Casimir inequalities for a spin-(½, 3/2, 1) Heisenberg strip with three sites, three squares and six pentagons per cell

Each cell n ∈ ℤ has spins aₙ, bₙ and cₙ of lengths ½, 3/2 and 1 (ħ = 1), and

H = Σₙ [aₙ·bₙ + 2 (aₙ·cₙ + cₙ·aₙ₊₂ + aₙ·bₙ₊₁ + bₙ·aₙ₊₁) + cₙ·cₙ₊₁].

Bound the ground-state energy per cell, e, in exact rationals by adding angular momenta.

Bounds are rounded outwards (lower ones down, upper ones up), but a fraction's decimal after ≈ is rounded to the nearest. The gap and percentages come from the printed bounds, and the one after “at most” is rounded up.

Averaged over n, let x = ⟨aₙ·bₙ⟩, y = ⟨aₙ·cₙ + cₙ·aₙ₊₂⟩/2, z = ⟨aₙ·bₙ₊₁ + bₙ·aₙ₊₁⟩/2 and u = ⟨cₙ·cₙ₊₁⟩, so that e = x + 4y + 4z + u. A block here is two groups of spins, with one coupling inside each and one between them. The pairs in a group of total length A add up to [A(A + 1) − Σs(s + 1)]/2, and groups of lengths A ≥ B have a scalar product in [−B(A + 1), AB]. A block's lowest level, averaged over its images under the lattice's symmetries, is a linear inequality on the means, and a linear program combines these.

Single bonds give x ≥ −5/4, y ≥ −1, z ≥ −5/4 and u ≥ −2, so e ≥ −5/4 − 4 − 5 − 2 = −49/4 = −12.25.

Blocks of three spins:
- a₁·(b₁ + c₁) ≥ −½×(5/2 + 1), so x + y ≥ −7/4 (the last optimum had −9/4).
- a₃·(c₁ + c₃) ≥ −½×(2 + 1), so y ≥ −3/4 (was −1).
- a₂·(b₁ + b₃) ≥ −½×(3 + 1), so z ≥ −1 (was −5/4).
- c₂·(c₁ + c₃) ≥ −1×(2 + 1), so u ≥ −3/2 (was −2).
Then e = (x + y) + 3y + 4z + u ≥ −7/4 − 9/4 − 4 − 3/2 = −19/2 = −9.5. An optimal point is x = −1, y = −3/4, z = −1, u = −3/2.

Blocks of four spins:
- a₂·(b₁ + b₂ + b₃) ≥ −½×(9/2 + 1), so x + 2z ≥ −11/4 (was −3).
- a₂·(b₁ + c₂ + b₃) ≥ −½×(4 + 1), so y + 2z ≥ −5/2 (was −11/4).
- a₃·(c₁ + b₂ + c₃) ≥ −½×(7/2 + 1), so 2y + z ≥ −9/4 (was −5/2).
- c₂·(c₁ + a₂ + c₃) ≥ −1×(5/2 + 1), so y + 2u ≥ −7/2 (was −15/4).
Then e = (x + 2z) + (1/6)(y + 2z) + (5/3)(2y + z) + (1/2)(y + 2u) ≥ −11/4 − 5/12 − 15/4 − 7/4 = −26/3 ≈ −8.6667. An optimal point is x = −11/12, y = −2/3, z = −11/12, u = −17/12.

Blocks of five spins:
- a₂·(b₁ + b₂ + c₂ + b₃) ≥ −½×(11/2 + 1), so x + y + 2z ≥ −13/4 (was −41/12).
- a₃·(c₁ + b₂ + c₃ + b₄) ≥ −½×(5 + 1), so y + z ≥ −3/2 (was −19/12).
- c₂·(c₁ + a₂ + c₃ + a₄) ≥ −1×(3 + 1), so y + u ≥ −2 (was −25/12).
Then e = (x + y + 2z) + 2(y + z) + (y + u) ≥ −13/4 − 3 − 2 = −33/4 = −8.25. An optimal point is x = −3/4, y = −1/2, z = −1, u = −3/2. Such blocks of six gain nothing in x, y, z and u alone.

Bring in the uncoupled p = ⟨cₙ·aₙ₊₁⟩, q = ⟨cₙ·bₙ₊₁⟩, r = ⟨bₙ·cₙ₊₁ + cₙ·bₙ₊₃⟩/2 and t = ⟨bₙ·bₙ₊₂⟩, which must cancel in the end:
- a₃·(c₁ + b₂ + b₃ + c₃ + b₄) ≥ −½×(13/2 + 1), so x + 2y + 2z ≥ −15/4.
- With a₂ + b₂ of length 1 or 2, −2 c₁·(a₂ + b₂) + a₂·b₂ is at least −2 − 5/4 = −13/4 or −4 + 3/4 = −13/4, so x − 2p − 2q ≥ −13/4.
- With b₁ + c₂ + b₃ of length 0, 1, 2, 3 or 4, 8 a₂·(b₁ + c₂ + b₃) + b₁·c₂ + b₁·b₃ + c₂·b₃ is at least −19/4, −47/4, −55/4, −59/4 or −59/4, so 8y + 16z + q + r + t ≥ −59/4.
- With c₂ + a₃ of length ½ or 3/2, (c₁ + c₃)·(c₂ + a₃) + 2 c₂·a₃ is at least −3/2 − 2 = −7/2 or −9/2 + 1 = −7/2, so y + u + p ≥ −7/4.
- With c₂ + b₃ of length ½, 3/2 or 5/2, −5 b₁·(c₂ + b₃) + 3 c₂·b₃ is at least −15/4 − 15/2 = −45/4, −45/4 − 3 = −57/4 or −75/4 + 9/2 = −57/4, so 3q − 5r − 5t ≥ −57/4.
Then e = (9/10)(x + 2y + 2z) + (1/10)(x − 2p − 2q) + (1/5)(y + z) + (1/8)(8y + 16z + q + r + t) + (4/5)(y + u) + (1/5)(y + u + p) + (1/40)(3q − 5r − 5t) ≥ −27/8 − 13/40 − 3/10 − 59/32 − 8/5 − 7/20 − 57/160 = −163/20 = −8.15. An optimal point is x = −3/4, y = −3/5, z = −9/10, u = −7/5, p = 1/4, q = 1, r = 3/2, t = 39/20.

All two-group blocks of up to six among nine consecutive spins (ordered a₁, b₁, c₁, a₂, …), with 18 unknowns, give e ≥ −7.3829 from 13 inequalities, a separate certificate that is not printed. The uncoupled p, q, r and t were picked with hindsight, by trying subsets of the means in this program's certificate.

From above, take products of blocks in which two groups at full length are coupled to their least total spin. The projection theorem gives the moments, and a bond between blocks has their product. Periods of 1, 2 and 3 cells were searched.
- Single spins, repeated every two cells: point a₁, b₁, c₂ up and c₁, a₂, b₂ down. Then x = 3/4, y = −1/2, z = −3/4 and u = −1, so e ≤ −21/4 = −5.25.
- Pairs: nothing lower was found.
- Up to four spins, repeated every two cells: couple c₁ + b₂ (spin 5/2) with a₁ to total spin 2, pointing up, so that ⟨a₁·c₁⟩ = −7/10, ⟨a₁·b₂⟩ = −21/20, ⟨cᶻ₁⟩ = 14/15, ⟨bᶻ₂⟩ = 7/5 and ⟨aᶻ₁⟩ = −1/3; couple b₁ + c₂ (spin 5/2) with a₂ to total spin 2, pointing down, so that ⟨b₁·a₂⟩ = −21/20, ⟨a₂·c₂⟩ = −7/10, ⟨bᶻ₁⟩ = −7/5, ⟨cᶻ₂⟩ = −14/15 and ⟨aᶻ₂⟩ = 1/3. Then x = 7/15, y = (−2×7/10 − 2×14/45)/4 = −91/180, z = (−2×21/20 − 2×7/15)/4 = −91/120 and u = −196/225, so e ≤ −273/50 = −5.46.

Numerically, weighted clusters of 8 spins certify e ≥ −7.657 (0.2 s for the best cluster tried), and a matrix-product state of bond dimension 32 certifies e ≤ −6.845 (2 s). The gap between the rational bounds −7.3829 (from all two-group blocks) and −273/50 is 1.923, about 28% of |e| ≈ 6.845. By the numerical bounds, the rational lower bound's own error is at most 28% of that gap.

The matrix-product state has x = −0.409, y = −0.444, z = −0.890, u = −1.100, p = 0.164, q = 0.911, r = 0.864 and t = 2.156 (uncertified). Its excess over −163/20, which includes its own error, is the sum of each inequality's slack times its multiplier:

inequality | slack | multiplier | product
x + 2y + 2z ≥ −15/4 | 0.673 | 9/10 | 0.606
x − 2p − 2q ≥ −13/4 | 0.691 | 1/10 | 0.069
y + z ≥ −3/2 | 0.166 | 1/5 | 0.033
8y + 16z + q + r + t ≥ −59/4 | 0.889 | 1/8 | 0.111
y + u ≥ −2 | 0.456 | 4/5 | 0.365
y + u + p ≥ −7/4 | 0.370 | 1/5 | 0.074
3q − 5r − 5t ≥ −57/4 | 1.883 | 1/40 | 0.047

These products, from the rounded means, add up to 1.305.

With coupling J on the x and u bonds, e = Jx + 4y + 4z + Ju. Leaving out the uncoupled pairs, the inequalities above give:

J | optimal x, y, z, u | e ≥
0 to 2 | −3/4, −1/2, −1, −3/2 | −6 − (9/4)J
2 to 8 | −5/4, −1/2, −3/4, −3/2 | −5 − (11/4)J